10 bosons with Coulomb and linear forces in 3D

In the 3D continuum (ħ = 1), 10 bosons have H = Σ pᵢ²/2 + Σ (−1/rᵢⱼ + rᵢⱼ/10), with 45 pairs. Bound the lowest energy E at zero total momentum.

Final and intermediate bounds are rounded outwards (lower ones down, upper ones up), with their coefficients rounded in the safe direction. Gaps come from the printed numbers.

1. Hall and Post's identity. At zero total momentum Σ pᵢ² = Σ (pᵢ − pⱼ)²/10, so H is 1/5 of a sum over pairs of h = −∇² − 5/r + r/2.

2. A Coulomb envelope. Positive powers of r are convex in 1/r, so they lie above their tangents, and −∇² − g/r ≥ −g²/(2ℓ + 2)² at angular momentum ℓ.
Touching at r = 0.4, h ≥ −∇² + 0.4 − 5.08/r ≥ 0.4 − 5.08²/4 ≥ −6.052.
So E ≥ 9(−6.052) ≥ −54.47.

3. Local energies. If φu > 0 and Q = r(h − ε)(φu)/φ ≥ 0, then h ≥ ε at that angular momentum, by Barta's inequality. The polynomial u is the series solution of Q = 0, cut off and rounded down.
ε = −5.99, φ = exp(−2.8r): Q = −ru″ − (2 − 5.6r)u′ + (0.6 − 1.85r + 0.5r²)u.
Then u = 1 + 0.3r gives Q ≥ 0.01r − 0.055r² + 0.15r³ ≥ 0, as 0.055² ≤ 4·0.01·0.15.
ε = −5.969, φ = exp(−3r): Q = −ru″ − (2 − 6r)u′ + (1 − 3.031r + 0.5r²)u.
Then u = 1 + 0.5r + 0.07816r² gives Q ≥ 0.00004r + 0.00058r² + 0.013097r³ + 0.03908r⁴ ≥ 0.
The first polynomial gives E ≥ 9(−5.99) = −53.91, and the last E ≥ 9(−5.969) ≥ −53.73.

4. A trial state. With all 10 in exp(−r²/2), the relative motion has the oscillator energy 27/2, half of it kinetic, and Σ⟨1/rᵢⱼ⟩ = 45·√(2/π) ≥ 35.904 and Σ⟨rᵢⱼ⟩ = 45·2√(2/π) ≤ 71.810.

5. The upper bound. Stretching that state by t gives ⟨H⟩ ≤ 27/(4t²) − 35.904/t + 7.181t. At t = 0.37, E ≤ −45.07.

Result: −53.73 ≤ E ≤ −45.07. Relative to the trial state's kinetic energy, (27/4)/0.37² ≈ 49.3, the gaps are 19.1% (Coulomb envelope), 17.9% (first polynomial) and 17.6% (last polynomial). The pair's numerical solution, which guided each ε, would give −53.59 (uncertified).

Second case. 10 bosons have H = Σ pᵢ²/2 + Σ (−1/rᵢⱼ + rᵢⱼ/4), with 45 pairs.

1. Hall and Post's identity. At zero total momentum Σ pᵢ² = Σ (pᵢ − pⱼ)²/10, so H is 1/5 of a sum over pairs of h = −∇² − 5/r + 5r/4.

2. A Coulomb envelope.
Touching at r = 0.4, h ≥ −∇² + 1 − 5.2/r ≥ 1 − 5.2²/4 = −5.76.
So E ≥ 9(−5.76) = −51.84.

3. Local energies.
ε = −5.60, φ = exp(−3r): Q = −ru″ − (2 − 6r)u′ + (1 − 3.4r + 1.25r²)u.
Then u = 1 + 0.5r gives Q ≥ 0.1r − 0.45r² + 0.625r³ ≥ 0, as 0.45² ≤ 4·0.1·0.625.
ε = −5.542, φ = exp(−3.4r): Q = −ru″ − (2 − 6.8r)u′ + (1.8 − 6.018r + 1.25r²)u.
Then u = 1 + 0.9r + 0.287r² gives Q ≥ 0.2536r² − 0.6022r³ + 0.3587r⁴ ≥ 0, as 0.6022² ≤ 4·0.2536·0.3587.
The first polynomial gives E ≥ 9(−5.60) = −50.4, and the last E ≥ 9(−5.542) ≥ −49.88.

4. A trial state. As in the last case.

5. The upper bound. Stretching that state by t gives ⟨H⟩ ≤ 27/(4t²) − 35.904/t + 17.953t. At t = 0.35, E ≤ −41.19.

Result: −49.88 ≤ E ≤ −41.19. Relative to the trial state's kinetic energy, (27/4)/0.35² ≈ 55.1, the gaps are 19.3% (Coulomb envelope), 16.7% (first polynomial) and 15.8% (last polynomial). The pair's numerical solution would give −49.73 (uncertified).

Third case. 10 bosons have H = Σ pᵢ²/2 + Σ (−1/rᵢⱼ + rᵢⱼ), with 45 pairs.

1. Hall and Post's identity. At zero total momentum Σ pᵢ² = Σ (pᵢ − pⱼ)²/10, so H is 1/5 of a sum over pairs of h = −∇² − 5/r + 5r.

2. A Coulomb envelope.
Touching at r = 0.36, h ≥ −∇² + 3.6 − 5.648/r ≥ 3.6 − 5.648²/4 ≥ −4.375.
So E ≥ 9(−4.375) = −315/8 ≥ −39.38.

3. Local energies.
ε = −3.86, φ = exp(−3.5r): Q = −ru″ − (2 − 7r)u′ + (2 − 8.39r + 5r²)u.
Then u = 1 + r gives Q ≥ 0.61r − 3.39r² + 5r³ ≥ 0, as 3.39² ≤ 4·0.61·5.
ε = −3.66, φ = exp(−4.2r): Q = −ru″ − (2 − 8.4r)u′ + (3.4 − 13.98r + 5r²)u.
Then u = 1 + 1.7r + 1.01r² gives Q ≥ 0.02r + 1.636r² − 5.620r³ + 5.05r⁴ ≥ 0, as 5.620² ≤ 4·1.636·5.05.
ε = −3.587, φ = exp(−4.7r): Q = −ru″ − (2 − 9.4r)u′ + (4.4 − 18.503r + 5r²)u.
Then u = 1 + 2.2r + 1.976r² + 0.8447r³ gives Q ≥ 0.001r + 0.0002r² + 1.9752r³ − 5.7495r⁴ + 4.2235r⁵ ≥ 0, as 5.7495² ≤ 4·1.9752·4.2235.
The first polynomial gives E ≥ 9(−3.86) = −34.74, and the last E ≥ 9(−3.587) ≥ −32.29.

4. A trial state. As in the last case.

5. The upper bound. Stretching that state by t gives ⟨H⟩ ≤ 27/(4t²) − 35.904/t + 71.81t. At t = 0.314, E ≤ −23.33.

Result: −32.29 ≤ E ≤ −23.33. Relative to the trial state's kinetic energy, (27/4)/0.314² ≈ 68.5, the gaps are 23.4% (Coulomb envelope), 16.7% (first polynomial) and 13.1% (last polynomial). The pair's numerical solution would give −32.01 (uncertified).